Casimir bounds for spins 3/2 on a 12-site fragment of the honeycomb lattice

All 12 sites have spin s = 3/2. H = Σ J Sᵢ·Sⱼ over 11 bonds:
J = 1 on 1–2, 1–3, 2–4, 4–5, 5–6, 6–7, 6–10, 8–11, 9–10, 9–12, 11–12
Bound E₀, the lowest of its 1.7×10⁷ energies, by splitting H into solvable pieces.

Bounds are rounded outwards (lower ones down, upper ones up). Gaps, the slack and its shares come from the printed numbers.

If H is a sum of pieces, E₀ is at least the sum of their lowest eigenvalues. S(A) sums the spins on the sites A, so S(A)² = Σ s(s+1) + 2Σ Sᵢ·Sⱼ. Two such spins of sizes a and b, coupled to c (written a ⊗ b → c), have S(A)·S(B) = [c(c+1) − a(a+1) − b(b+1)]/2. Images are under (1 11)(2 12)(3 8)(4 9)(5 10).

Minimizing each bond, E₀ ≥ −11×(3/2)×(3/2 + 1) = −41.25. That would need S₆·S(5,7,10) = −3×3.75 = −11.25, below its minimum −8.25.

A star is a site with some of its neighbours. A linear program shares the couplings among stars:
  S₆·S(5,7,10) ≥ −(3/2)×(9/2 + 1) = −8.25
  S₁·S(2,3) ≥ −(3/2)×(3 + 1) = −6; likewise S₁₁·S(8,12)
  S₄·S(2,5) ≥ −(3/2)×(3 + 1) = −6; likewise S₉·S(10,12)
So E₀ ≥ −8.25 − 2×6 − 2×6 = −32.25.

Any state's mean energy bounds E₀ from above. A collinear state with 2, 3, 5, 7, 8, 10, 12 down satisfies every bond and gives −11×2.25 = −24.75. In a coupled state Sᵢ acts as gᵢS(A) (projection theorem), with g = 1 at first. Joining A to B adds the energy K times the product S(A)·S(B), where K = Σ J gᵢgⱼ over the bonds between them:
  Align S(2,3) to 3: g = 1/2.
  Align S(8,12) to 3: g = 1/2.
  S₁ with S(2,3), 3/2 ⊗ 3 → 3/2: product (3.75 − 3.75 − 12)/2 = −6, K = 2×1×(1/2) = 1, energy −6; g scales by (3.75 − 6)/3.75 = −3/5 and 8/5.
  S(1,2,3) with S₅, 3/2 ⊗ 3/2 → 3: product (12 − 3.75 − 3.75)/2 = 2.25, K = 0, energy 0; g scales by 1/2 and 1/2.
  S(1,2,3,5) with S₄, 3 ⊗ 3/2 → 3/2: product (3.75 − 12 − 3.75)/2 = −6, K = 1×(2/5) + 1×(1/2) = 0.9, energy −5.4; g scales by (12 − 6)/3.75 = 8/5 and −3/5.
  S(8,12) with S₁₁, 3 ⊗ 3/2 → 3/2: product (3.75 − 12 − 3.75)/2 = −6, K = 2×1×(1/2) = 1, energy −6; g scales by (12 − 6)/3.75 = 8/5 and −3/5.
  S(8,11,12) with S₁₀, 3/2 ⊗ 3/2 → 3: product (12 − 3.75 − 3.75)/2 = 2.25, K = 0, energy 0; g scales by 1/2 and 1/2.
  S(8,10,11,12) with S₉, 3 ⊗ 3/2 → 3/2: product (3.75 − 12 − 3.75)/2 = −6, K = 1×(1/2) + 1×(2/5) = 0.9, energy −5.4; g scales by (12 − 6)/3.75 = 8/5 and −3/5.
  S(1…5) with S₇, 3/2 ⊗ 3/2 → 3: product (12 − 3.75 − 3.75)/2 = 2.25, K = 0, energy 0; g scales by 1/2 and 1/2.
  S(1…5,7) with S(8…12), 3 ⊗ 3/2 → 9/2: product (24.75 − 12 − 3.75)/2 = 4.5, K = 0, energy 0; g scales by (12 + 4.5)/24.75 = 2/3 and 1/3.
  S(1…5,7…12) with S₆, 9/2 ⊗ 3/2 → 3: product (12 − 24.75 − 3.75)/2 = −8.25, K = 2×1×(4/15) + 1×(1/3) = 13/15, energy −7.15.
So E₀ ≤ −2×6 − 2×5.4 − 7.15 = −29.95, with S = 3.

method | certified E₀ | relative gap to −31.071
11 bonds | ≥ −41.250 | 33%
+ 12 stars | ≥ −32.250 | 3.8%
+ mixtures of S(A)², S(B)², S(A)·S(B) on pairs, ≤ 6 connected sites, stars or bicliques (0.2 s) | ≥ −32.250 | 3.8%
SDP, ⟨O†O⟩ ≥ 0 for O linear in the spins (36 moments, <0.1 s) | ≥ −41.251 | 33%
SDP, O quadratic (1167 moments, 1 s) | ≥ −31.243 | 0.55%
collinear | ≤ −24.750 | 20%
coupled | ≤ −29.950 | 3.6%
matrix-product state (80 multiplets kept, S = 3, 2 s) | ≤ −31.071 | 0

Uncertified ⟨Sᵢ·Sⱼ⟩, averaged over images, in the matrix-product state (coupled state in brackets): −2.71 (−3.00) on 1–2, −3.16 (−3.00) on 1–3, −2.84 (−2.40) on 2–4, −2.86 (−3.00) on 4–5, −2.54 (−2.20) on 5–6, −2.86 (−2.75) on 6–7. The last split's slack, −31.071 + 32.25 = 1.179, divides among its pieces by how far their means in that state (from unrounded correlations) exceed their minima:
piece | mean | minimum | share with images
S₄·S(2,5) | −5.702 | −6 | 51%
S₆·S(5,7,10) | −7.946 | −8.25 | 26%
S₁·S(2,3) | −5.861 | −6 | 24%
Rounding makes the shares total 101%.